A sum of squares for the transverse-field Ising model on a graph of five sites and seven bonds

Each site has a spin ½ with Pauli matrices X, Y, Z, and a string is a product of these. Enclose the lowest eigenvalue E₀ of
  (a) H = −4Z₁Z₂ − 4Z₁Z₃ − 4Z₁Z₄ − 4Z₂Z₅ − Z₃Z₄ − 4Z₃Z₅ − 4Z₄Z₅ − X₁ − X₂ − 3X₃ − 3X₄ − X₅
  (b) H = 2Z₁Z₂ + 2Z₁Z₃ + 2Z₁Z₄ + 2Z₂Z₅ + 3Z₃Z₄ + 2Z₃Z₅ + 2Z₄Z₅ − X₁ − X₂ − X₃ − X₄ − X₅

Bounds are rounded outwards (lower ones down, upper ones up). Unless stated otherwise, percentages come from the rounded numbers as printed.

(a) Giving each term its own lowest eigenvalue, E₀ ≥ −34. The aim is to write the energy as a constant plus squares A†A, whose means cannot be negative. H is unchanged by the site permutations (1 5) and (3 4). Average the ground state over the group that these generate, and write ≃ between operators that then have equal means. Then H ≃ −8Z₁Z₂ − 16Z₁Z₃ − Z₃Z₄ − 2X₁ − X₂ − 6X₃. In A†A, two strings with real coefficients leave a cross term only if they commute, and a relative factor i reverses that. Take
  A₁ = 8 − 8Z₂Z₅ − X₂ − 2X₅ − iZ₃Y₅
    A₁†A₁ = 134 − 128Z₂Z₅ − 16X₂ − 32X₅ + 16Z₂Z₃X₅ + 4X₂X₅ − 4Z₃Z₅ ≃ 134 − 128Z₁Z₂ − 16X₂ − 32X₁ + 16X₁Z₂Z₃ + 4X₁X₂ − 4Z₁Z₃
  A₂ = 8 − 4Z₁Z₄ − 3Z₄Z₅ − 3X₄ + iY₁Z₂ − iZ₁Y₂ + iY₂Z₅
    A₂†A₂ = 101 − 64Z₁Z₄ − 48Z₄Z₅ − 48X₄ + 22Z₁Z₅ − 8X₁Z₂Z₄ − 2X₁X₂ ≃ 101 − 112Z₁Z₃ − 48X₃ + 22Z₁Z₅ − 8X₁Z₂Z₃ − 2X₁X₂
Let W = A₁†A₁ + 2A₂†A₂, and compare it with the energy term by term:
operator | coefficient in W | in 16H
Z₁Z₂ | −128 | −128
Z₁Z₃ | −4 + 2·(−112) = −228 | −256
Z₃Z₄ | 0 | −16
X₁ | −32 | −32
X₂ | −16 | −16
X₃ | 2·(−48) = −96 | −96
X₁Z₂Z₃ | 16 + 2·(−8) = 0 | 0
X₁X₂ | 4 + 2·(−2) = 0 | 0
Z₁Z₅ | 2·22 = 44 | 0
1 | 134 + 2·101 = 336 | 0
So 16H ≃ W − 336 − 28Z₁Z₃ − 16Z₃Z₄ − 44Z₁Z₅. As ⟨W⟩ ≥ 0 and no string's mean exceeds 1 in size, E₀ ≥ (−336 − 28 − 16 − 44)/16 = −53/2 = −26.5.

For an upper bound, take these blocks side by side (unnormalized, with Z = 1 on ↑):
  |↓↑⟩ + 6|↓↓⟩ on sites 1 and 3, with ⟨X₁⟩ = 0, ⟨Z₁⟩ = −1, ⟨X₃⟩ = 12/37, ⟨Z₃⟩ = −35/37, ⟨Z₁Z₃⟩ = 35/37
  |↓↓⟩ on sites 2 and 5, with ⟨X₂⟩ = ⟨X₅⟩ = 0, ⟨Z₂⟩ = ⟨Z₅⟩ = −1, ⟨Z₂Z₅⟩ = 1
  |↑⟩ + 6|↓⟩ on site 4, with ⟨X₄⟩ = 12/37, ⟨Z₄⟩ = −35/37
A term's mean is the product of its parts' means in the blocks. This gives ⟨H⟩ = −4·(−1)·(−1) − 4·(35/37) − 4·(−1)·(−35/37) − 4 − (−35/37)·(−35/37) − 4·(−35/37)·(−1) − 4·(−35/37)·(−1) − 3·(12/37) − 3·(12/37) ≤ −25.9758.

Hence −26.5 ≤ E₀ ≤ −25.9758, a gap of 2.0% of the trial energy's depth below the spectrum's mean (at 0). Numerically (uncertified) E₀ ≈ −26.1306, so the lower bound has 70% of the slack. Of the unrounded lower bound's slack in the ground state, in shares rounded to add up, the squares in turn hold 4%, 35%, and the leftover terms 61%.

(b) Term by term, E₀ ≥ −20. Average as before. Then H ≃ 4Z₁Z₂ + 8Z₁Z₃ + 3Z₃Z₄ − 2X₁ − X₂ − 2X₃. Take
  A₁ = 5 + 5Z₁Z₃ + 3Z₁Z₄ + 4Z₃Z₄ − 2X₃ − 2iY₁Z₂ + 4iZ₁Y₂ − 3iY₂Z₅
    A₁†A₁ = 108 + 74Z₁Z₃ + 70Z₁Z₄ + 70Z₃Z₄ − 20X₃ − 20X₁Z₂Z₃ − 12Z₁X₃Z₄ − 12X₁Z₂Z₄ − 16X₁X₂ − 24Z₁Z₅ ≃ 108 + 144Z₁Z₃ + 70Z₃Z₄ − 20X₃ − 32X₁Z₂Z₃ − 12Z₁Z₃X₄ − 16X₁X₂ − 24Z₁Z₅
  A₂ = 9 + 8Z₂Z₅ − 2X₂ − 4X₅ + iZ₃Y₅ + iZ₄Y₅
    A₂†A₂ = 167 + 144Z₂Z₅ − 36X₂ − 72X₅ + 16Z₂Z₃X₅ + 16Z₂Z₄X₅ + 16X₂X₅ + 8Z₃Z₅ + 8Z₄Z₅ + 2Z₃Z₄ ≃ 167 + 144Z₁Z₂ − 36X₂ − 72X₁ + 32X₁Z₂Z₃ + 16X₁X₂ + 16Z₁Z₃ + 2Z₃Z₄
  A₃ = 6 + 4Z₁Z₃ + 3Z₃Z₄ + 3Z₃Z₅ − 4X₃ + 2iY₄Z₅
    A₃†A₃ = 90 + 48Z₁Z₃ + 36Z₃Z₄ + 36Z₃Z₅ − 48X₃ + 24Z₁Z₄ + 24Z₁Z₅ + 18Z₄Z₅ + 12Z₃X₄Z₅ ≃ 90 + 126Z₁Z₃ + 36Z₃Z₄ − 48X₃ + 24Z₁Z₅ + 12Z₁Z₃X₄
Let W = A₁†A₁ + A₂†A₂ + A₃†A₃:
operator | in W | in 36H
Z₁Z₂ | 144 | 144
Z₁Z₃ | 144 + 16 + 126 = 286 | 288
Z₃Z₄ | 70 + 2 + 36 = 108 | 108
X₁ | −72 | −72
X₂ | −36 | −36
X₃ | −20 − 48 = −68 | −72
X₁Z₂Z₃ | −32 + 32 = 0 | 0
Z₁Z₃X₄ | −12 + 12 = 0 | 0
X₁X₂ | −16 + 16 = 0 | 0
Z₁Z₅ | −24 + 24 = 0 | 0
1 | 108 + 167 + 90 = 365 | 0
So 36H ≃ W − 365 + 2Z₁Z₃ − 4X₃. Thus E₀ ≥ (−365 − 2 − 4)/36 = −371/36 ≥ −10.3056.

For an upper bound, take these blocks side by side:
  |↑↑↓⟩ + |↓↑↑⟩ + 7|↓↑↓⟩ + |↓↓↓⟩ on sites 1, 2 and 5, with ⟨X₁⟩ = ⟨X₂⟩ = ⟨X₅⟩ = 7/26, ⟨Z₁⟩ = ⟨Z₅⟩ = −25/26, ⟨Z₁Z₂⟩ = ⟨Z₂Z₅⟩ = −12/13
  5|↑↑⟩ + 2|↑↓⟩ + 2|↓↑⟩ on sites 3 and 4, with ⟨X₃⟩ = ⟨X₄⟩ = 20/33, ⟨Z₃⟩ = ⟨Z₄⟩ = 25/33, ⟨Z₃Z₄⟩ = 17/33
This gives ⟨H⟩ = 2·(−12/13) + 2·(−25/26)·(25/33) + 2·(−25/26)·(25/33) + 2·(−12/13) + 3·(17/33) + 2·(25/33)·(−25/26) + 2·(25/33)·(−25/26) − 7/26 − 7/26 − 20/33 − 20/33 − 7/26 = −8575/858 ≤ −9.9941.

Hence −10.3056 ≤ E₀ ≤ −9.9941, a gap of 3.1% of the trial energy's depth below the spectrum's mean (at 0). Numerically E₀ ≈ −10.1604, so the upper bound has 53% of the slack. The squares hold 37%, 11%, 15%, and the leftover terms 37%.